Quantum free energy of two coupled double wells at T = 1/2

With ħ and Boltzmann's constant 1, H = (p_x² + p_y²)/2 + V on the whole plane, and V = −x² − (1/4)xy − y² + (1/2)x⁴ + (1/2)y⁴. Bound F = −T ln Z, where Z = tr e^(−H/T).

Bounds are rounded outwards (lower ones down, upper ones up), and the gaps between them come from the printed numbers, unless stated otherwise.

Take a Gaussian state centred at 0 with covariances [5/9, 1/9; 1/9, 5/9] in position and [9/13, −1/13; −1/13, 9/13] in momentum. By Wick, ⟨x⁴⟩ = 25/27, ⟨y⁴⟩ = 25/27, ⟨x²⟩ = 5/9, ⟨xy⟩ = 1/9 and ⟨y²⟩ = 5/9, so ⟨H⟩ = 9/13 + 25/54 + 25/54 − 5/9 − 1/36 − 5/9 = 673/1404. The covariances' product has eigenvalues (n + ½)² = 40/117, 16/39, and those Bose occupations give the entropy S = Σ[(n + 1)ln(n + 1) − n ln n] ≈ 0.7230. Any state has ⟨H⟩ − TS ≥ F (Gibbs–Bogoliubov), so F ≤ 0.1179.

Oscillator states |n,m⟩ of frequencies 6/5 and 6/5 have ⟨H⟩ = (25/48)n² + (25/48)m² + (23/80)n + (23/80)m + 23/80, whose lowest values are 0.288, 1.096, 1.096, 1.904, 2.946, 2.946. By Peierls's inequality their Boltzmann factors sum to at most Z, so all those with n, m ≤ 17 together give F ≤ 0.1023.

From below, V = (2/7)x² − (1/4)xy + (2/7)y² − 81/49 + P with P = (1/2)(x² − 9/7)² + (1/2)(y² − 9/7)² ≥ 0. Dropping P lowers every level, and leaves a harmonic well with floor −81/49, Hessian [4/7, −1/4; −1/4, 4/7] and ω² = 9/28, 23/28. The floor plus Σ T ln(2 sinh(ω/2T)), about −1.6531 + 0.0893 + 0.3641, gives F ≥ −1.1997.

Golden–Thompson, tr e^(A+B) ≤ tr e^A e^B, puts F above its classical value: Z ≤ (T/2π) ∫e^(−V/T). The first factor is 0.07958, and interval arithmetic puts the integral at most 31.373, so F ≥ −0.4575.

Jensen's inequality for paths about their centroid (Feynman–Hibbs) smears V with variance 1/(12T) = 1/6 into (1/2)x⁴ + (1/2)y⁴ − (1/2)x² − (1/4)xy − (1/2)y² − 1/4. The same formula then bounds Z from below, with an integral of at least 13.005, so F ≤ −0.0171.

Another split, picked for its gap in a larger basis, is V = 2x² − (1/4)xy + 2y² − 9 + P with P = (1/2)(x² − 3)² + (1/2)(y² − 3)². Now keep P, and let Π project on the harmonic well's states of few quanta. The levels of ΠHΠ bound F from above. Replacing P by the smaller PΠ(ΠPΠ)⁻¹ΠP (Bazley–Fox) bounds it from below, and changes only finitely many harmonic levels, so the rest sum exactly. Gaps are relative to the estimated mean energy above V's minimum, Δ ≈ 1.69.
quanta | states | F ≥ | F ≤ | gap/Δ | time
1 | 3 | −3.641 | 0.533 | 247% | <0.01 s
2 | 6 | −1.949 | 0.123 | 123% | <0.01 s
4 | 15 | −0.132 | −0.047 | 5.0% | <0.01 s
6 | 28 | −0.0825 | −0.0737 | 0.52% | 0.01 s
8 | 45 | −0.0791 | −0.0778 | 0.077% | 0.02 s
12 | 91 | −0.078689 | −0.078659 | 0.0018% | 0.04 s
16 | 153 | −0.0786803 | −0.0786795 | 4.7×10⁻⁵% | 0.08 s
With 28 states the first levels lie in [0.122, 0.125], [0.75, 0.78], [1.05, 1.08], [1.65, 1.68], [2.44, 2.46], [2.49, 2.53]. With the first split, 45 states would leave an unrounded gap of 4.8% of Δ. That split's harmonic bound beats the first row's lower bound.

These are the bounds on F over a range of temperatures, with each simple method's parameters chosen anew.
T | harmonic: F ≥ | classical: F ≥ | 153 states | Gaussian: F ≤ | Peierls: F ≤ | Hibbs: F ≤
1 | −2.169 | −1.041 | [−0.786, −0.785] | −0.471 | −0.563 | −0.767
1/2 | −1.200 | −0.458 | [−0.079, −0.078] | 0.118 | 0.103 | −0.017
1/4 | −0.914 | −0.452 | [0.099, 0.100] | 0.235 | 0.241 | 0.255
1/8 | −0.846 | −0.653 | [0.122, 0.123] | 0.244 | 0.250 | 0.616